A ground-state bootstrap for a spin-½ chain with XXZ, YIY, XZ and ZX terms

Each site n ∈ ℤ has a spin ½, with Pauli matrices Xₙ, Yₙ, Zₙ, and

H = Σₙ [−XₙXₙ₊₁Zₙ₊₂ − 0.25 YₙYₙ₊₂ + 0.25 XₙZₙ₊₁ − 1.5 ZₙXₙ₊₁].

Without a trial state, bound ⟨ZₙZₙ₊₁⟩ and the energy per site, e, in every translation-invariant ground state.

Bounds are rounded outwards (lower ones down, upper ones up). Widths and percentages come from the printed bounds.

A ground state is stationary and no local operator A can lower its energy, so ⟨[H, A]⟩ = 0 and ⟨A†[H, A]⟩ ≥ 0. Here

[H, Xₙ] = 2i(0.25Xₙ₋₁Yₙ − 1.5YₙXₙ₊₁ + 0.25Yₙ₋₂Zₙ + 0.25ZₙYₙ₊₂ − Xₙ₋₂Xₙ₋₁Yₙ),
[H, Yₙ] = 2i(−0.25Xₙ₋₁Xₙ − 1.5Zₙ₋₁Zₙ + 1.5XₙXₙ₊₁ + 0.25ZₙZₙ₊₁ + Xₙ₋₂Xₙ₋₁Xₙ − Xₙ₋₁ZₙZₙ₊₁ − ZₙXₙ₊₁Zₙ₊₂),
[H, Zₙ] = 2i(1.5Zₙ₋₁Yₙ − 0.25YₙZₙ₊₁ − 0.25Yₙ₋₂Xₙ − 0.25XₙYₙ₊₂ + Xₙ₋₁YₙZₙ₊₁ + YₙXₙ₊₁Zₙ₊₂).

A semidefinite program over locally translation-invariant density matrices on four spins gives only ⟨ZₙZₙ₊₁⟩ ≥ −1. Each line adds one equation, or the real part of one inequality, rescaled and with its strings translated to the origin. It was picked for its gain and brevity, from up to 12 violated ones tried at that step. Its value at the previous optimum and the program's new bound follow.
- A = Y₁: ⟨5X₁X₂ − 5Z₁Z₂ + 4X₁X₂X₃ − 4X₁Z₂Z₃ − 4Z₁X₂Z₃⟩ = 0 (was 5.00), and now ⟨ZₙZₙ₊₁⟩ ≥ −0.755.
- A = 2X₁ + iY₁X₂: ⟨5X₁Z₂ − 42Z₁X₂ − 4X₁X₃ − 10Y₁Y₃ − 24X₁X₂Z₃ + 16X₁X₂X₄⟩ ≤ −24 (was 1.44), and now ⟨ZₙZₙ₊₁⟩ ≥ −0.594.
- A = X₁Y₂: ⟨X₁ + 4Z₁Z₂ − 4X₁X₃ − 6X₁X₂X₃ − X₁Y₂Y₃ − X₁Z₂Z₃ − Z₁Y₂Y₃ − Y₁Z₃Y₄ + 4X₁X₂Y₃Y₄ + 4X₁Z₂X₃Z₄⟩ = 0 (was −2.23), and now ⟨ZₙZₙ₊₁⟩ ≥ −0.582.
- A = Y₁Z₂: ⟨Z₁ − 4X₁Z₂ − X₁X₂Z₃ − Y₁Y₂X₃ − Y₁Y₂Z₃ − 6Z₁Z₂Z₃ − Y₁X₂Y₄ + 4X₁X₂X₃Z₄ + 4Y₁Y₂X₃Z₄⟩ = 0 (was 2.12), and now ⟨ZₙZₙ₊₁⟩ ≥ −0.571.

Starting afresh from ⟨ZₙZₙ₊₁⟩ ≤ 1:
- A = 2X₁ + iY₁X₂: ⟨5X₁Z₂ − 42Z₁X₂ − 4X₁X₃ − 10Y₁Y₃ − 24X₁X₂Z₃ + 16X₁X₂X₄⟩ ≤ −24 (was 0.00), and now ⟨ZₙZₙ₊₁⟩ ≤ 0.772.
- A = Y₁: ⟨5X₁X₂ − 5Z₁Z₂ + 4X₁X₂X₃ − 4X₁Z₂Z₃ − 4Z₁X₂Z₃⟩ = 0 (was −5.62), and now ⟨ZₙZₙ₊₁⟩ ≤ 0.643.
- A = Y₁X₂: ⟨6X₁ − 4Z₁Z₃ − X₁X₂X₃ − 6Y₁Y₂X₃ + Y₁Y₂Z₃ − 6Z₁Z₂X₃ + Y₁Z₂Y₄ + 4X₁X₂X₃X₄⟩ = 0 (was −2.40), and now ⟨ZₙZₙ₊₁⟩ ≤ 0.599.
- A = X₁Y₂: ⟨X₁ + 4Z₁Z₂ − 4X₁X₃ − 6X₁X₂X₃ − X₁Y₂Y₃ − X₁Z₂Z₃ − Z₁Y₂Y₃ − Y₁Z₃Y₄ + 4X₁X₂Y₃Y₄ + 4X₁Z₂X₃Z₄⟩ = 0 (was 0.52), and now ⟨ZₙZₙ₊₁⟩ ≤ 0.596.

Starting afresh from e ≤ 1.679:
- A = 2Z₂ − iZ₁Y₂: ⟨5X₁Z₂ − 42Z₁X₂ − 10Y₁Y₃ − 4Z₁Z₃ − 36X₁X₂Z₃ + 16Z₁X₃Z₄⟩ ≤ −24 (was 67.96), and now e ≤ −0.196.
- A = 2X₁ + iY₁X₂: ⟨5X₁Z₂ − 42Z₁X₂ − 4X₁X₃ − 10Y₁Y₃ − 24X₁X₂Z₃ + 16X₁X₂X₄⟩ ≤ −24 (was −6.10), and now e ≤ −0.359.
- A = X₁Z₂ + 2Y₁Y₂: ⟨5X₁Z₂ − 24Z₁X₂ + 2X₁X₃ − 2Y₁Y₃ + 2Z₁Z₃ − 22X₁X₂Z₃ − 8X₁X₂X₄ − 8Z₁X₃Z₄⟩ ≤ 0 (was 8.10), and now e ≤ −0.471.

The state may be averaged over complex conjugation and over the Pauli strings that commute with H, which settles many equations. With the remaining ones that fit the window (for single strings A within it), and the inequalities of all A on k adjacent spins, the bounds are as follows. Widths are those of e, relative to the estimate |e| ≈ 1.42902 from the trial state below.

spins | k | equations | ⟨ZₙZₙ₊₁⟩ | e | width / |e| | time
3 | 1 | 1 | −0.839 to 0.900 | −1.796 to 0.142 | 136% | 0.07 s
4 | 2 | 5 | −0.519 to 0.519 | −1.670 to −0.575 | 77% | 0.2 s
5 | 3 | 22 | −0.361 to 0.319 | −1.5015 to −1.028 | 33% | 2 s
6 | 3 | 92 | −0.329 to 0.283 | −1.476 to −1.059 | 29% | 26 s

A matrix-product state of bond dimension 32 has ⟨ZₙZₙ₊₁⟩ = −0.0723 and proves e ≤ −1.42902. On five spins:

conditions | ⟨ZₙZₙ₊₁⟩
equations only | −0.612 to 0.628
equations, k = 1 | −0.586 to 0.623
equations, k = 2 | −0.441 to 0.423
equations, k = 3 | −0.361 to 0.319
e ≤ −1.42902 only | −0.290 to 0.234
equations, k = 3, e ≤ −1.42902 | −0.245 to 0.158

The interval from commutators, of width 0.680, is 1.3 times wider than the one from the trial energy, of width 0.524. On five spins positivity alone gives e ≥ −1.5042, and commutators raise that to −1.5015, closing about 4% of its gap to −1.42902. Without a trial state, the best bounds are −0.329 ≤ ⟨ZₙZₙ₊₁⟩ ≤ 0.283 and −1.476 ≤ e ≤ −1.059. They come from the first table's row for six spins. The programs' certificates are not printed.